Casimir inequalities for a spin-½ Heisenberg strip with five sites, one triangle and two pendant spins per cell

Each cell n ∈ ℤ has spins aₙ, bₙ, cₙ, dₙ and fₙ of length ½ (ħ = 1), and

H = Σₙ [aₙ·bₙ + aₙ·cₙ + bₙ·cₙ + cₙ·dₙ + cₙ·fₙ + cₙ·aₙ₊₁].

Bound the ground-state energy per cell, e, in exact rationals by adding angular momenta.

Bounds and percentage ranges are rounded outwards (lower ends down, upper ends up). The gap and percentages come from the printed bounds.

Averaged over n, let x = ⟨aₙ·bₙ⟩, y = ⟨aₙ·cₙ⟩, z = ⟨bₙ·cₙ⟩, u = ⟨cₙ·dₙ + cₙ·fₙ⟩/2 and v = ⟨cₙ·aₙ₊₁⟩, so that e = x + y + z + 2u + v. A block here is two groups of spins, with one coupling inside each and one between them. The pairs in a group of total length A add up to [A(A + 1) − Σs(s + 1)]/2, and groups of lengths A ≥ B have a scalar product in [−B(A + 1), AB]. A block's lowest level, averaged over its images under the lattice's symmetries, is a linear inequality on the means, and a linear program combines these.

Single bonds give x ≥ −3/4, y ≥ −3/4, z ≥ −3/4, u ≥ −3/4 and v ≥ −3/4, so e ≥ −3/4 − 3/4 − 3/4 − 3/2 − 3/4 = −9/2 = −4.5.

Blocks of three spins:
- (a₁ + b₁ + c₁)² ≥ 3/4 (spin ½ or more) puts its three pairs' sum at or above (3/4 − 3×3/4)/2, so x + y + z ≥ −3/4 (the last optimum had −9/4).
- c₁·(d₁ + f₁) ≥ −½×(1 + 1), so u ≥ −1/2 (was −3/4).
- c₁·(d₁ + a₂) ≥ −½×(1 + 1), so u + v ≥ −1 (was −3/2).
Then e = (x + y + z) + u + (u + v) ≥ −3/4 − 1/2 − 1 = −9/4 = −2.25. An optimal point is x = −1/2, y = −1/2, z = 1/4, u = −1/2, v = −1/2.

Blocks of four spins:
- c₁·(d₁ + f₁ + a₂) ≥ −½×(3/2 + 1), so 2u + v ≥ −5/4 (was −3/2).
Then e = (x + y + z) + (2u + v) ≥ −3/4 − 5/4 = −2. An optimal point is x = −1/4, y = −1/4, z = −1/4, u = −1/4, v = −3/4. Such blocks of five or six gain nothing in x, y, z, u and v alone.

All two-group blocks of up to six among seven consecutive spins (ordered a₁, b₁, c₁, d₁, f₁, a₂, …), with 22 unknowns, stay at −2.

From above, take products of blocks in which two groups at full length are coupled to their least total spin. The projection theorem gives the moments, and a bond between blocks has their product. Periods of 1 and 2 cells were searched.
- Single spins, repeated every cell: point a₁, d₁, f₁ up and b₁, c₁ down. Then x = −1/4, y = −1/4, z = 1/4, u = −1/4 and v = −1/4, so e ≤ −1.
- Pairs, repeated every cell: couple a₁ with b₁ to a singlet, so that ⟨a₁·b₁⟩ = −3/4; likewise c₁ with d₁; point f₁ up. Then x = −3/4, y = 0, z = 0, u = (−3/4 + 0)/2 = −3/8 and v = 0, so e ≤ −3/2 = −1.5.
- Up to five spins, repeated every cell: couple a₁ with b₁ to a singlet, so that ⟨a₁·b₁⟩ = −3/4; couple d₁ + f₁ (spin 1) with c₁ to total spin ½, pointing up, so that, for example, ⟨c₁·d₁⟩ = −1/2, ⟨dᶻ₁⟩ = 1/3 and ⟨cᶻ₁⟩ = −1/6. Then x = −3/4, y = 0, z = 0, u = −1/2 and v = 0, so e ≤ −7/4 = −1.75.

Numerically, locally translation-invariant density matrices on 11 spins certify e ≥ −1.87127 (0.7 s for the best cluster tried), and a matrix-product state of bond dimension 32 certifies e ≤ −1.87081 (0.8 s). The gap between the rational bounds −2 and −7/4 is 0.250, about 13% of |e| ≈ 1.87081. By the numerical bounds, the rational lower bound's own error is 51 to 52% of that gap.

The matrix-product state has x = −0.654, y = −0.018, z = −0.026, u = −0.460 and v = −0.252 (uncertified). Its excess over −2 is the sum of each inequality's slack times its multiplier:

inequality | slack | multiplier | product
x + y + z ≥ −3/4 | 0.052 | 1 | 0.052
2u + v ≥ −5/4 | 0.078 | 1 | 0.078

These products, from the rounded means, add up to 0.130.

With coupling J on the v bonds, e = x + y + z + 2u + Jv. The inequalities above give:

J | optimal x, y, z, u, v | e ≥
0 to 1 | −3/4, 1/4, −1/4, −1/2, −1/4 | −7/4 − (1/4)J
1 to 4 | −1/4, −1/4, −1/4, −1/4, −3/4 | −5/4 − (3/4)J